Testing nine moments of two boson modes

The a are boson annihilation operators. Does any state have these means?
  (a) ⟨a₁²⟩ = −0.18, ⟨a₁²a₂⟩ = −0.3, ⟨a₁†a₁⟩ = 0.26, ⟨a₂†a₂⟩ = 0.32, ⟨a₁²a₂²⟩ = 0, ⟨a₁†a₁a₂⟩ = −0.18, ⟨a₁†a₁a₂²⟩ = 0, ⟨a₂†a₁²a₂⟩ = −0.1, ⟨a₁†a₂†a₁a₂⟩ = 0.16
  (b) ⟨a₁²⟩ = 0.1, ⟨a₁²a₂⟩ = 1, ⟨a₁†a₁⟩ = 0.35, ⟨a₂†a₂⟩ = 0.9, ⟨a₁²a₂²⟩ = 0.9, ⟨a₁†a₁a₂⟩ = 0.5, ⟨a₁†a₁a₂²⟩ = 1.1, ⟨a₂†a₁²a₂⟩ = 0.3, ⟨a₁†a₂†a₁a₂⟩ = 1.2
  (c) ⟨a₁²⟩ = −0.08, ⟨a₁²a₂⟩ = −0.2, ⟨a₁†a₁⟩ = 0.48, ⟨a₂†a₂⟩ = 1.12, ⟨a₁²a₂²⟩ = 0, ⟨a₁†a₁a₂⟩ = 0.24, ⟨a₁†a₁a₂²⟩ = −0.1, ⟨a₂†a₁²a₂⟩ = 0.2, ⟨a₁†a₂†a₁a₂⟩ = 0.18
  (d) ⟨a₁²⟩ = 0.3, ⟨a₁²a₂⟩ = 0.4, ⟨a₁†a₁⟩ = 1.95, ⟨a₂†a₂⟩ = 0.9, ⟨a₁²a₂²⟩ = −0.1, ⟨a₁†a₁a₂⟩ = −0.3, ⟨a₁†a₁a₂²⟩ = 0.5, ⟨a₂†a₁²a₂⟩ = 0.8, ⟨a₁†a₂†a₁a₂⟩ = 0.15

(a) For A = x₁·a₁ + x₂·a₁†a₂† + x₃·a₂†a₁ + x₄·a₁a₂ with real x, every state has ⟨A†A⟩ = xᵀMx ≥ 0. Here Mᵢⱼ is the real part of ⟨Oᵢ†Oⱼ⟩, for the operators O in A. The given means are real, so the adjoint of each operator has the same mean:
  M₁₁ = ⟨a₁†a₁⟩; M₁₂ = ⟨a₁²a₂⟩; M₁₃ = ⟨a₁†a₁a₂⟩; M₁₄ = ⟨a₁†a₁a₂⟩
  M₂₂ = 1 + ⟨a₁†a₁⟩ + ⟨a₂†a₂⟩ + ⟨a₁†a₂†a₁a₂⟩; M₂₃ = ⟨a₁²⟩ + ⟨a₂†a₁²a₂⟩; M₂₄ = ⟨a₁²a₂²⟩
  M₃₃ = ⟨a₁†a₁⟩ + ⟨a₁†a₂†a₁a₂⟩; M₃₄ = ⟨a₁†a₁a₂²⟩
  M₄₄ = ⟨a₁†a₂†a₁a₂⟩
With the given numbers, M = [[0.26, −0.3, −0.18, −0.18], [−0.3, 1.74, −0.28, 0], [−0.18, −0.28, 0.42, 0], [−0.18, 0, 0, 0.16]]. No principal 2 × 2 minor is negative. Completing squares,
  50xᵀMx = (1/8)(−9x₁ + 8x₄)² + (1/21)(−9x₁ − 14x₂ + 21x₃)² + (1/699)(−63x₁ + 233x₂)² − (86903/13048)x₁².

The squared forms are independent, so a negative coefficient makes xᵀMx negative for some x, and no state has these means. For example, A = 2a₁ + 2a₁a₂ + a₂†a₁ demands 5⟨a₁†a₁⟩ + 12⟨a₁†a₁a₂⟩ + 4⟨a₁†a₁a₂²⟩ + 5⟨a₁†a₂†a₁a₂⟩ ≥ 0, but 5·0.26 + 12·(−0.18) + 5·0.16 = −0.06.

(b) With the given numbers, M = [[0.35, 1, 0.5, 0.5], [1, 3.45, 0.4, 0.9], [0.5, 0.4, 1.55, 1.1], [0.5, 0.9, 1.1, 1.2]]. Completing squares,
  20xᵀMx = (1/7)(7x₁ + 20x₂ + 10x₃ + 10x₄)² + (9/91)(−16x₂ + 13x₃ + 6x₄)² + (1/260)(−7x₂ + 40x₄)² − (273/20)x₂².

No state has these means: A = 3a₁ − a₂†a₁ − a₁†a₂† demands 1 + 2⟨a₁²⟩ + 11⟨a₁†a₁⟩ + ⟨a₂†a₂⟩ − 6⟨a₁²a₂⟩ − 6⟨a₁†a₁a₂⟩ + 2⟨a₂†a₁²a₂⟩ + 2⟨a₁†a₂†a₁a₂⟩ ≥ 0, but 1 + 2·0.1 + 11·0.35 + 0.9 − 6 − 6·0.5 + 2·0.3 + 2·1.2 = −0.05.

(c) With the given numbers, M = [[0.48, −0.2, 0.24, 0.24], [−0.2, 2.78, 0.12, 0], [0.24, 0.12, 0.66, −0.1], [0.24, 0, −0.1, 0.18]]. Completing squares,
  50xᵀMx = (1/9)(12x₁ − 5x₃ + 9x₄)² + (1/18)(12x₁ − 15x₂ + 28x₃)² + (11/414)(69x₂ + 16x₃)² − (4168/207)x₃².

No state has these means: A = 2a₁ − 3a₁a₂ − a₂†a₁ demands 5⟨a₁†a₁⟩ − 16⟨a₁†a₁a₂⟩ + 6⟨a₁†a₁a₂²⟩ + 10⟨a₁†a₂†a₁a₂⟩ ≥ 0, but 5·0.48 − 16·0.24 + 6·(−0.1) + 10·0.18 = −0.24.

(d) With the given numbers, M = [[1.95, 0.4, −0.3, −0.3], [0.4, 4, 1.1, −0.1], [−0.3, 1.1, 2.1, 0.5], [−0.3, −0.1, 0.5, 0.15]]. Completing squares,
  20xᵀMx = (1/3)(−6x₁ − 2x₂ + 10x₃ + 3x₄)² + (2/39)(21x₁ + 43x₂ + 13x₃)² + (1/741)(57x₁ − 550x₂)² − (24190/57)x₂².

No state has these means: A = a₁ + 7a₁a₂ − 2a₂†a₁ + a₁†a₂† demands 1 − 4⟨a₁²⟩ + 6⟨a₁†a₁⟩ + ⟨a₂†a₂⟩ + 2⟨a₁²a₂⟩ + 10⟨a₁†a₁a₂⟩ + 14⟨a₁²a₂²⟩ − 4⟨a₂†a₁²a₂⟩ − 28⟨a₁†a₁a₂²⟩ + 54⟨a₁†a₂†a₁a₂⟩ ≥ 0, but 1 − 4·0.3 + 6·1.95 + 0.9 + 2·0.4 + 10·(−0.3) + 14·(−0.1) − 4·0.8 − 28·0.5 + 54·0.15 = −0.3.